The order of the low levels of Li₂H⁵⁺ (line with spacings R and 2R, R = 1 bohr)

Two electrons move in the continuum around fixed nuclei: Li(1), H and Li(2) lie on a line in that order, with spacings R and 2R, where R = 1. In atomic units Ĥ = h₁ + h₂ + 1/r₁₂, with h = −∇²/2 − 3/r_Li(1) − 1/r_H − 3/r_Li(2). Energies omit the nuclear repulsion, 3/1 + 3/2 + 9/3 = 7.5. The point group is C∞v, of whose rotations about the z axis only multiples of 45° are used to sort the states. Levels are numbered 1¹Σ⁺, 2¹Σ⁺, … in each sector. How much of their order can be proved?

Bounds are rounded outwards (lower ones down, upper ones up). Gaps come from the printed numbers.

The states of h below −1.21 are counted by the eigenvalues above 1 of its Birman–Schwinger kernel. Expanding that in 1950 Sturmians, with a bound on the rest, shows that eigenvalue number 27 is at most 0.987, so there are only 26: 10×σ + 5×π + 2×δ + φ. Gaussian orbitals |i⟩ approximate those, and 5×σ + 3×π more allow for correlation. Bounds on their residuals prove h ≥ Σ eᵢ|i⟩⟨i| − 1.21(1 − P), where P projects on all 37. These are the main ones used below, with their radius about the centre of charge, their mean inverse distance from each kind of centre (which shows where they sit) and their e:

orbital | √⟨r²⟩ | ⟨1/r_Li(1)⟩ | ⟨1/r_H⟩ | ⟨1/r_Li(2)⟩ | e
1σ | 1.47 | 2.95 | 1.09 | 0.34 | −6.551
2σ | 1.64 | 0.34 | 0.51 | 2.98 | −6.012
3σ | 1.14 | 0.97 | 1.46 | 0.60 | −3.775
1π | 1.74 | 0.75 | 0.76 | 0.45 | −2.893

Without repulsion a configuration has its bare energy, the sum of its e. A state with an electron outside P is only known to lie above −6.551 − 1.21 = −7.761, a ceiling on every bound from these orbitals. Bazley's projection restores part of the repulsion: by Cauchy–Schwarz, 1/r₁₂ is at least the operator that is (Q r₁₂ Q)⁻¹ on a set Q of configurations and 0 elsewhere, so that replacement lowers every level. Here Q holds all 1369 products, and the true Ĥ in the same space gives upper bounds (50 s). Each gap is relative to the level's distance below the one-electron ion at −6.547.

level | leading configuration (uncertified) | its bare energy | lower | upper | gap
1¹Σ⁺ | 1σ 2σ over 99% | −6.551 − 6.012 = −12.563 | −12.217 | −12.211 | 0.11%
1³Σ⁺ | 1σ 2σ over 99% | −6.551 − 6.012 = −12.563 | −12.216 | −12.210 | 0.11%
2¹Σ⁺ | (1σ)² 96% | −6.551 − 6.551 = −13.102 | −11.541 | −11.390 | 3.1%
3¹Σ⁺ | (2σ)² 95% | −6.012 − 6.012 = −12.024 | −10.464 | −10.315 | 4.0%
2³Σ⁺ | 1σ 3σ 97% | −6.551 − 3.775 = −10.326 | −9.627 | −9.609 | 0.59%
4¹Σ⁺ | 1σ 3σ 90% | −6.551 − 3.775 = −10.326 | −9.486 | −9.430 | 1.9%
3³Σ⁺ | 2σ 3σ 99% | −6.012 − 3.775 = −9.787 | −9.268 | −9.257 | 0.41%
5¹Σ⁺ | 2σ 3σ 95% | −6.012 − 3.775 = −9.787 | −9.220 | −9.193 | 1.0%
1³Π | 1σ 1π 78% | −6.551 − 2.893 = −9.444 | −8.877 | −8.866 | 0.47%
1¹Π | 1σ 1π 69% | −6.551 − 2.893 = −9.444 | −8.859 | −8.844 | 0.65%

The same calculation puts every other level at −8.541 or above, so exactly 5·1 + 1·2 + 3·3 + 1·6 = 22 states lie lower, counting each level's spin and spatial degeneracy. The proved order is {1¹Σ⁺, 1³Σ⁺} < 2¹Σ⁺ < 3¹Σ⁺ < 2³Σ⁺ < 4¹Σ⁺ < 3³Σ⁺ < 5¹Σ⁺ < 1³Π < 1¹Π, with overlapping enclosures in braces. Repulsion puts 1³Σ⁺ below 2¹Σ⁺, although 1σ 2σ starts 0.539 above (1σ)².

Separate Temple–Lehmann bounds with correlated Gaussians narrow 1¹Σ⁺ to [−12.211433, −12.2113920], 1³Σ⁺ to [−12.21054122, −12.21053125], 2¹Σ⁺ to [−11.402191, −11.402094], 3¹Σ⁺ to [−10.32852, −10.32824] and 1³Π to [−8.86933, −8.86709]. That sharpens the order to 1¹Σ⁺ < 1³Σ⁺ < 2¹Σ⁺ < 3¹Σ⁺ < 2³Σ⁺ < 4¹Σ⁺ < 3³Σ⁺ < 5¹Σ⁺ < 1³Π < 1¹Π.

Where one configuration makes up at least half of both a triplet and a singlet of the same symmetry, the best of these enclosures test Hund's rule. The means are those of the pure configuration in each spin:

configuration | levels | ⟨r₁₂⟩ | ⟨1/r₁₂⟩ | singlet − triplet | lower level
1σ 2σ | 1³Σ⁺, 1¹Σ⁺ | 2.96, 2.95 | 0.349, 0.353 | [−0.00090175, −0.00085078] | singlet
1σ 3σ | 2³Σ⁺, 4¹Σ⁺ | 1.58, 1.44 | 0.749, 0.985 | [0.123, 0.197] | triplet
2σ 3σ | 3³Σ⁺, 5¹Σ⁺ | 2.10, 2.05 | 0.543, 0.609 | [0.037, 0.075] | triplet
1σ 1π | 1³Π, 1¹Π | 1.80, 1.71 | 0.681, 0.785 | [0.00809, 0.02533] | triplet